29 free fermions in a polyomino of 15 squares

· · · · A ·
· · B C D E
· F G H I ·
· J K L · ·
M N O · · ·

A to O are unit squares. Spinless fermions fill the lowest 29 levels λₙ of the continuum −∇² in their union, which has hard walls. Bound each level and the total energy. How evenly do they spread?

Bounds are rounded outwards (lower ones down, upper ones up). Gaps and percentages come from the printed bounds.

With area 15, the Li–Yau bound on the sum is 2π×29²/15 ≥ 352.2. Cutting the region into rectangles, and freeing each side that isn't entirely wall, lowers every level. A rectangle's levels are π² times the sum of (half-waves/length)² along x and y:

piece | size | hard on | levels/π²
A | 1×1 | left, right, top | 1 + (1/2)² = 5/4; too high: 1 + (3/2)² = 13/4
BCGHKL | 2×3 | top | 0 + (1/6)² = 1/36; 0 + (1/2)² = 1/4; (1/2)² + (1/6)² = 5/18; (1/2)² + (1/2)² = 1/2; 0 + (5/6)² = 25/36; (1/2)² + (5/6)² = 17/18; 1 + (1/6)² = 37/36; 1 + (1/2)² = 5/4; 0 + (7/6)² = 49/36; (1/2)² + (7/6)² = 29/18; 1 + (5/6)² = 61/36; 0 + (3/2)² = 9/4; (3/2)² + (1/6)² = 41/18; 1 + (7/6)² = 85/36; too high: (1/2)² + (3/2)² = 5/2
DI | 1×2 | bottom | 0 + (1/4)² = 1/16; 0 + (3/4)² = 9/16; 1 + (1/4)² = 17/16; 0 + (5/4)² = 25/16; 1 + (3/4)² = 25/16; too high: 1 + (5/4)² = 41/16
E | 1×1 | right, bottom, top | (1/2)² + 1 = 5/4; too high: (3/2)² + 1 = 13/4
FJ | 1×2 | left, top | (1/2)² + (1/4)² = 5/16; (1/2)² + (3/4)² = 13/16; (1/2)² + (5/4)² = 29/16; (3/2)² + (1/4)² = 37/16; too high: (3/2)² + (3/4)² = 45/16
MNO | 3×1 | left, right, bottom | (1/3)² + (1/2)² = 13/36; (2/3)² + (1/2)² = 25/36; 1 + (1/2)² = 5/4; (4/3)² + (1/2)² = 73/36; (1/3)² + (3/2)² = 85/36; too high: (2/3)² + (3/2)² = 97/36

Hard partitions raise every level:

piece | size | levels/π²
ADI | 1×3 | 1 + (1/3)² = 10/9; 1 + (2/3)² = 13/9; 1 + 1 = 2; 1 + (4/3)² = 25/9; 1 + (5/3)² = 34/9; 2² + (1/3)² = 37/9; too high: 2² + (2/3)² = 40/9
BCGHKL | 2×3 | (1/2)² + (1/3)² = 13/36; (1/2)² + (2/3)² = 25/36; 1 + (1/3)² = 10/9; (1/2)² + 1 = 5/4; 1 + (2/3)² = 13/9; 1 + 1 = 2; (1/2)² + (4/3)² = 73/36; (3/2)² + (1/3)² = 85/36; (3/2)² + (2/3)² = 97/36; 1 + (4/3)² = 25/9; (1/2)² + (5/3)² = 109/36; (3/2)² + 1 = 13/4; 1 + (5/3)² = 34/9; (3/2)² + (4/3)² = 145/36; 2² + (1/3)² = 37/9; too high: (1/2)² + 2² = 17/4
E | 1×1 | 1 + 1 = 2; too high: 1 + 2² = 5
FJ | 1×2 | 1 + (1/2)² = 5/4; 1 + 1 = 2; 1 + (3/2)² = 13/4; too high: 2² + (1/2)² = 17/4
MNO | 3×1 | (1/3)² + 1 = 10/9; (2/3)² + 1 = 13/9; 1 + 1 = 2; (4/3)² + 1 = 25/9; (5/3)² + 1 = 34/9; (1/3)² + 2² = 37/9; too high: (2/3)² + 2² = 40/9

Crouzeix–Raviart levels μₙ on triangles of diameter at most h give 1/λₙ ≤ 1/μₙ + (0.1893h)² (Liu). This proves λ₃₂ ≥ 35.2, which lets the Lehmann–Goerisch method turn 31 piecewise polynomial Ritz functions into lower bounds. Level by level, there are four lower bounds and two upper ones:

n | ≥ cut | ≥ enclosing 6×5 box | ≥ Liu | ≥ Lehmann | ≤ Ritz | ≤ partitioned
1 | 0.27 | 0.66 | 2.05 | 2.06167 | 2.06169 | 3.57
2 | 0.61 | 1.49 | 3.43 | 3.45243 | 3.45245 | 6.86
3 | 2.46 | 1.85 | 5.17 | 5.21315 | 5.21318 | 10.97
4 | 2.74 | 2.67 | 6.67 | 6.72189 | 6.72191 | 10.97
5 | 3.08 | 2.86 | 6.94 | 6.97977 | 6.97979 | 10.97
6 | 3.56 | 3.82 | 8.88 | 8.95955 | 8.95958 | 12.34
7 | 4.93 | 4.04 | 9.85 | 9.92905 | 9.92908 | 12.34
8 | 5.55 | 4.64 | 11.21 | 11.29476 | 11.29478 | 14.26
9 | 6.85 | 4.78 | 12.37 | 12.46696 | 12.46699 | 14.26
10 | 6.85 | 5.96 | 12.79 | 12.88267 | 12.88269 | 14.26
11 | 8.01 | 6.02 | 13.04 | 13.12494 | 13.12497 | 19.74
12 | 9.32 | 6.59 | 14.66 | 14.78085 | 14.78089 | 19.74
13 | 10.14 | 7.24 | 15.13 | 15.23628 | 15.23630 | 19.74
14 | 10.48 | 7.41 | 17.08 | 17.20639 | 17.20642 | 19.74
15 | 12.33 | 7.93 | 17.95 | 18.14201 | 18.14207 | 19.74
16 | 12.33 | 8.43 | 18.40 | 18.58568 | 18.58573 | 20.02
17 | 12.33 | 8.78 | 19.60 | 19.73920 | 19.73921 | 23.31
18 | 12.33 | 10.14 | 20.60 | 20.79655 | 20.79659 | 26.60
19 | 13.43 | 10.26 | 20.78 | 20.97400 | 20.97403 | 27.42
20 | 15.42 | 10.40 | 22.56 | 22.83358 | 22.83369 | 27.42
21 | 15.42 | 10.70 | 23.21 | 23.46354 | 23.46368 | 27.42
22 | 15.90 | 10.96 | 24.18 | 24.45395 | 24.45412 | 29.89
23 | 16.72 | 11.44 | 26.28 | 26.63350 | 26.63381 | 32.08
24 | 17.88 | 12.33 | 27.06 | 27.41049 | 27.41082 | 32.08
25 | 20.01 | 13.17 | 27.57 | 27.94954 | 27.94993 | 37.29
26 | 22.20 | 13.42 | 27.95 | 28.31259 | 28.31312 | 37.29
27 | 22.48 | 13.82 | 29.37 | 29.77141 | 29.77210 | 37.29
28 | 22.82 | 14.25 | 29.98 | 30.39132 | 30.39195 | 39.76
29 | 23.30 | 14.48 | 31.18 | 31.61353 | 31.61453 | 40.58

Below, bracketing sums the cut and partitioned columns, and the finer Liu row and the last row sum theirs. The other rows are separate runs. Rows with a polynomial degree use Lehmann–Goerisch and Ritz, on meshes that are plain or graded towards the re-entrant corners. Liu's totals are compared with the last upper bound.

method | size | total ≥ | total ≤ | gap/upper | time
bracketing | 6 and 5 pieces | 329 | 648 | 49% | –
Liu, h = 0.35 | 676 edges | 443.8 | – | 13% | 0.1 s
Liu, h = 0.088 | 11344 edges | 505.9 | – | 1.1% | 2.6 s
degree 2 | 197 functions | no bound, as Ritz value 31 is 36.99 | 537.1 | – | 20 ms
degree 3 | 475 functions | 499 | 514 | 2.9% | 80 ms
degree 3, graded | 1189 functions | 507.6 | 512.2 | 0.90% | 0.2 s
degree 5, graded | 5451 functions | 511.3812 | 511.3861 | 0.00096% | 0.9 s

A uniform gas would have 1.93 particles per unit area. The trial determinant has these densities, uncertified:

   ·    ·    ·    · 1.24    ·
   ·    · 1.79 2.15 2.40 1.28
   · 1.79 2.60 2.57 1.71    ·
   · 2.18 2.58 1.82    ·    ·
1.18 2.02 1.69    ·    ·    ·